¹⁷O in the p1/2–s1/2–d5/2 shell model with pairing and quadrupole forces, spin 1/2

¹⁷O is modelled as two protons and three neutrons outside an inert ¹²C core, in the finite basis of the orbits 0p1/2, 1s1/2 and 0d5/2 at ε = 0, 3.1 and 3.9 MeV. They interact only through isovector pairing of time-reversed states, with G = 1 MeV (so that a J = 0 pair in one orbit gains (j + ½)G), and the force −0.4 MeV·(r₁r₂/b²)² P₂(cos θ₁₂) between distinct nucleons, for oscillator orbitals of length b. Bound E, the lowest of the 83 levels with spin I = 1/2 and either parity.

After allowing for any numerical error, bounds are rounded outwards (lower ones down, upper ones up). Gaps come from the printed numbers, and each set of other percentages is rounded to sum to 100%, counting any unlisted rest.

Diagonal elements of the interaction V, in MeV:
p1/2–p1/2, J = 0, 1: −1.00, 0
p1/2–s1/2, J = 0, 1: 0, 0 (T = 0) and 0, 0 (T = 1)
p1/2–d5/2, J = 2, 3: 0, 0 (T = 0) and 0, 0 (T = 1)
s1/2–s1/2, J = 0, 1: −1.00, 0
s1/2–d5/2, J = 2, 3: 0.16, −0.80 (T = 0) and −0.16, 0.80 (T = 1)
d5/2–d5/2, J = 0…5: −4.12, −0.74, −0.11, 0.46, 0.56, −0.40
Between J = 0 pairs in p1/2, s1/2, d5/2, V ≈ [−1.00, −1.00, −1.73; −1.00, −1.00, −3.12; −1.73, −3.12, −4.12].

Average over all determinants of protons (p1/2)², neutrons (p1/2)² (s1/2)¹. Pair counts times means of the unrounded V, isospin 0 then 1, are 3·0 + 3·(−1.000) for p1/2–p1/2, with a mean of 0 for the other 4 pairs. With Σε = 3.1, this centroid, taken without regard to spin, is 0.10.

H is the sum over 10 pairs of V + (ε₁ + ε₂)/4, whose lowest eigenvalues, with their (J, T), are at least −5.169 (0⁺, 1), −0.048 (0⁺, 1), −0.001 (1⁺, 0) and 0.297 (3⁺, 0). So E ≥ 10·(−5.169) ≥ −51.69. By Sasaki's bound one pair state holds at most (5 − 1)/2 = 2 pairs, so filling the multiplets gives E ≥ 6·(−5.169) + 4·(−0.048) ≥ −31.21.

Minimizing ⟨H⟩ over two-body density matrices that obey necessary conditions gives a lower bound. Coupled to good angular momentum, the matrix has 30 entries, with ⟨I²⟩ = 3/4 and ⟨T²⟩ ≥ 3/4. D, Q and G require ⟨O†O⟩ ≥ 0 for O = aa, a†a† and a†a, and T1 and T2 require ⟨O†O + OO†⟩ ≥ 0 for a†a†a† and a†a†a, in blocks labelled by the rank, parity and isospin of O. Where a row's optimum clearly violates a block not yet imposed, one is named.
conditions | blocks, largest size | E ≥ | gap | violated eigenvalue | time
D | 16, 3 | −32.80 | 1170% | G(1⁺, 0): −1.0 | 10 ms
DQ | 32, 3 | −32.80 | 1170% | G(1⁺, 0): −1.0 | 20 ms
DG | 36, 3 | −7.19 | 181% | T2(1/2⁻, 1/2): −0.13 | 30 ms
DQG | 52, 3 | −7.19 | 181% | T2(1/2⁻, 1/2): −0.13 | 40 ms
+T1 | 75, 8 | −7.19 | 181% | T2(1/2⁻, 1/2): −0.13 | 70 ms
+T2 | 102, 24 | −5.83 | 129% | – | 0.2 s
From above, diagonalization in the better parity sector (366 states, 20 ms) gives −2.49. So −5.83 ≤ E ≤ −2.49 MeV, with the lower bound from the +T2 row, whose own certificate isn't printed. Gaps to that upper bound are shares of 2.59 MeV, the trial state's gain below the centroid.

In the trial state, the DQG certificate's squares make up its gap of 4.70 MeV (G 83%, D 17%). Of its 20 G blocks, these matter most. Listed, from unrounded values, are the lowest eigenvalue at the DQ optimum, the MeV lost if the block is dropped, its squares' value in the trial state, and the main transitions in its leading square.
block | eigenvalue | loss | value | transitions
(1⁺, 0) | −1.01 | 3.5 | 0.97 | 63% d5/2→d5/2, 33% s1/2→s1/2
(3⁻, 0) | −0.48 | 1.3 | 0.79 | 79% d5/2→p1/2, 21% p1/2→d5/2
(2⁻, 0) | −0.48 | 0.95 | 0.57 | 79% d5/2→p1/2, 21% p1/2→d5/2
(3⁺, 0) | −0.46 | 0.81 | 0.15 | 57% d5/2→s1/2, 33% s1/2→d5/2, 10% d5/2→d5/2
(1⁻, 0) | −0.97 | 0.78 | 0.44 | 74% s1/2→p1/2, 26% p1/2→s1/2
(0⁻, 0) | −0.97 | 0.48 | 0.15 | 75% s1/2→p1/2, 25% p1/2→s1/2
(0⁺, 1) | −0.05 | 0.46 | 0.67 | 80% d5/2→d5/2, 19% s1/2→s1/2
(2⁺, 0) | −0.46 | 0.42 | 0.06 | 59% d5/2→s1/2, 41% s1/2→d5/2

The orbits' occupations (uncertified), and the number of pairs in the fullest J = 0 isotriplet:
optimum | p1/2 | s1/2 | d5/2 | pairs
DQ | 1.35 | 1.24 | 2.41 | 7.67
DQG | 2.04 | 1.04 | 1.92 | 2.51
+T1 | 2.04 | 1.04 | 1.92 | 2.51
+T2 | 2.75 | 0.71 | 1.53 | 2.60
diagonalization | 1.91 | 1.17 | 1.92 | 1.84

The lowest level of each of these spins, with the same H, has these two lower bounds and upper bound:
I | DQG | +T2 | E ≤
1/2 | −7.19 | −5.83 | −2.49
3/2 | −6.95 | −5.24 | 2.19
5/2 | −6.40 | −4.11 | −1.31
7/2 | −5.24 | −2.49 | 3.51
9/2 | −3.44 | −0.37 | 4.93
11/2 | −1.04 | 2.45 | 5.12
13/2 | 2.22 | 5.93 | 10.12
These figures can't order I = 3/2, 5/2 or 7/2 against I = 1/2. Above the I = 1/2 level, I = 9/2 lies at 2.12 to 10.76, I = 11/2 lies at 4.94 to 10.95 and I = 13/2 lies at 8.42 to 15.95 MeV.